Ground-state bootstrap of two coupled Kerr oscillators with three-photon driving

Bosonic modes a and b have, with no cut-off on the number of quanta,
  H = a†²a² + a†a + 0.25(a†³ + a³) + 0.5b†²b² − b†b + (a†²b + b†a²).
Bound its lowest eigenvalue E₀ on both sides.

Bounds, including derived ones, are rounded outwards (lower ones down, upper ones up). Widths and growth factors come from the printed numbers, and keep two significant digits.

H conserves a†a − b†b modulo 3. Means are taken in a ground state, averaged over all phase rotations that fix H and complex conjugation, so they are real. The equations of motion are
  [a, H] = 2a†a² + 0.75a†² + 2a†b + a
  [b, H] = b†b² + a² − b
Stationarity, ⟨[O, H]⟩ = 0, gives
  O = ab: 2⟨a†a²b⟩ + ⟨b†ab²⟩ + ⟨a³⟩ + 0.75⟨b†a²⟩ + 2⟨b†²a⟩ = 0
  O = a³: 6⟨a†a⁴⟩ + 2.25⟨a†²a²⟩ + 6⟨a†a²b⟩ + 9⟨a³⟩ + 4.5⟨a†a⟩ + 6⟨ab⟩ + 1.5 = 0
  O = b†a²: 4⟨a†b†a³⟩ − ⟨b†²a²b⟩ − ⟨a†²a²⟩ + 1.5⟨a†a²b⟩ + 4⟨a†b†ab⟩ + 5⟨b†a²⟩ + 1.5⟨ab⟩ + 2⟨b†b⟩ = 0
No operator lowers the ground energy, so ⟨O†[H, O]⟩ ≥ 0:
  O = a: −2⟨a†²a²⟩ − 0.75⟨a³⟩ − 2⟨b†a²⟩ − ⟨a†a⟩ ≥ 0
  O = a†: 2⟨a†²a²⟩ + 0.75⟨a³⟩ + 2⟨b†a²⟩ + 5⟨a†a⟩ + 1 ≥ 0
  O = b: −⟨b†²b²⟩ − ⟨b†a²⟩ + ⟨b†b⟩ ≥ 0
  O = b†: ⟨b†²b²⟩ + ⟨b†a²⟩ + ⟨b†b⟩ − 1 ≥ 0
  O = a†a: −2.25⟨a³⟩ − 4⟨b†a²⟩ ≥ 0
  O = a†b: 2⟨a†²b†a²b⟩ − ⟨a†b†²ab²⟩ − ⟨a†b†a³⟩ + 0.75⟨b†a³b⟩ + 2⟨b†²a²b⟩ + 6⟨a†b†ab⟩ − ⟨b†²b²⟩ − ⟨b†a²⟩ + 2⟨b†b⟩ ≥ 0

For a short certificate, H equals −2.83 + Σ v†Gv, where the positive pivots of G's Gaussian elimination show that it is a sum of squares:
  v = (ab, b†b, a†a, a†b†, 1), G = [0.0614, 0.0827, −0.0141, 0, −0.284; 0.0827, 0.5, −0.08655, −0.0827, −1.11685; −0.0141, −0.08655, 0.0161, 0.0141, 0.19245; 0, −0.0827, 0.0141, 0.0181, 0.1556; −0.284, −1.11685, 0.19245, 0.1556, 2.746], pivots ≈ 0.061, 0.39, 0.0011, 4.3×10⁻⁴, 0.043
    v†Gv = 0.0161a†²a² − 0.0936a†b†ab + 0.5b†²b² + 0.4191a†a − 0.197(a†b† + ab) − 1.7156b†b + 2.7641
  v = (a², b, a†), G = [0.9839, 0.781, 0.25; 0.781, 0.622, 0.197; 0.25, 0.197, 0.0659], pivots ≈ 0.98, 0.0021, 0.0014
    v†Gv = 0.9839a†²a² + 0.25(a†³ + a³) + 0.781(a†²b + b†a²) + 0.0659a†a + 0.197(a†b† + ab) + 0.622b†b + 0.0659
  v = (a†b, a), G = [0.0936, 0.219; 0.219, 0.515], pivots ≈ 0.094, 0.0026
    v†Gv = 0.0936a†b†ab + 0.219(a†²b + b†a²) + 0.515a†a + 0.0936b†b
So E₀ ≥ −2.83.

By themselves, squares O†O with O above degree 2 add nothing, since their leading terms can't cancel. They count in the rows that impose both ⟨O†O⟩ ≥ 0 and ⟨O†[H, O]⟩ ≥ 0. The table has the least and greatest ⟨H⟩ that the constraints allow, for all O up to a degree, from exactly checked semidefinite duals. The width between them is relative to 0.828, the best upper bound's gain over the best coherent state, whose energy is about −1.431.

constraints | free moments | lower | upper | width | seconds
squares only | 13 | −2.577 | none | — | 0.04
both, degree 2 | 22 | −2.577 | −0.395 | 2.6 | 0.07
both, degree 3 | 52 | −2.349 | −1.564 | 0.95 | 0.2
both, degree 4 | 95 | −2.2623 | −2.112 | 0.18 | 2
both, degree 5 | 145 | −2.259463114 | −2.259448 | 1.8×10⁻⁵ | 17

A trial state with 30 oscillator states a mode gives E₀ ≤ −2.259463113. With constraints left out at degree 4, each bound's distance from the opposite end of the best interval, [−2.259463114, −2.259463113], grows by the factor in brackets:

restriction | lower | upper
O above degree 2 only annihilates | −2.560 (×110) | −0.474 (×12)
O above degree 2 has at most one creation operator | −2.295 (×13) | −1.096 (×7.9)
no O above degree 2 mixes modes | −2.434 (×62) | −1.238 (×6.9)
⟨O†[H, O]⟩ ≥ 0 only to degree 3, stationarity kept | −2.2685 (×3.2) | −1.999 (×1.8)
⟨O†O⟩ only to degree 3 | −2.305 (×16) | −2.024 (×1.6)

With ⟨H⟩ at most the trial state's energy, the constraints bound other means, beside uncertified values.

mean of | certified at degree 4 | an optimum with squares only
a†a | [0.908, 0.944] | 1.05
b†b | [2.06, 2.18] | 2.36
a†²a² | [1.415, 1.502] | 2.03
a†b† + ab | [2.235, 2.285] | 2.56
a†b†ab | [1.71, 1.83] | 2.90

The best coherent state, rounded to a = −1.2 and b = −1.4, gives E₀ ≤ −1.421. On the Fock states |0, 2⟩, |1, 3⟩, |2, 1⟩, |3, 2⟩, |5, 1⟩,
  H = [−1, 0, 2, 0.25√6, 0; 0, 1, 0, 3√2, 0; 2, 0, 3, 0, 0.5√15; 0.25√6, 3√2, 0, 8, 2√10; 0, 0, 0.5√15, 2√10, 24],
and the vector (1, 0.43, −0.44, −0.31, 0.11) gives E₀ ≤ −2.06. The ratio ⟨a†²a²⟩/⟨a†a⟩² is in [1.58, 1.83], so the quanta are bunched. The covariance of a†a and b†b is negative, in [−0.35, −0.04].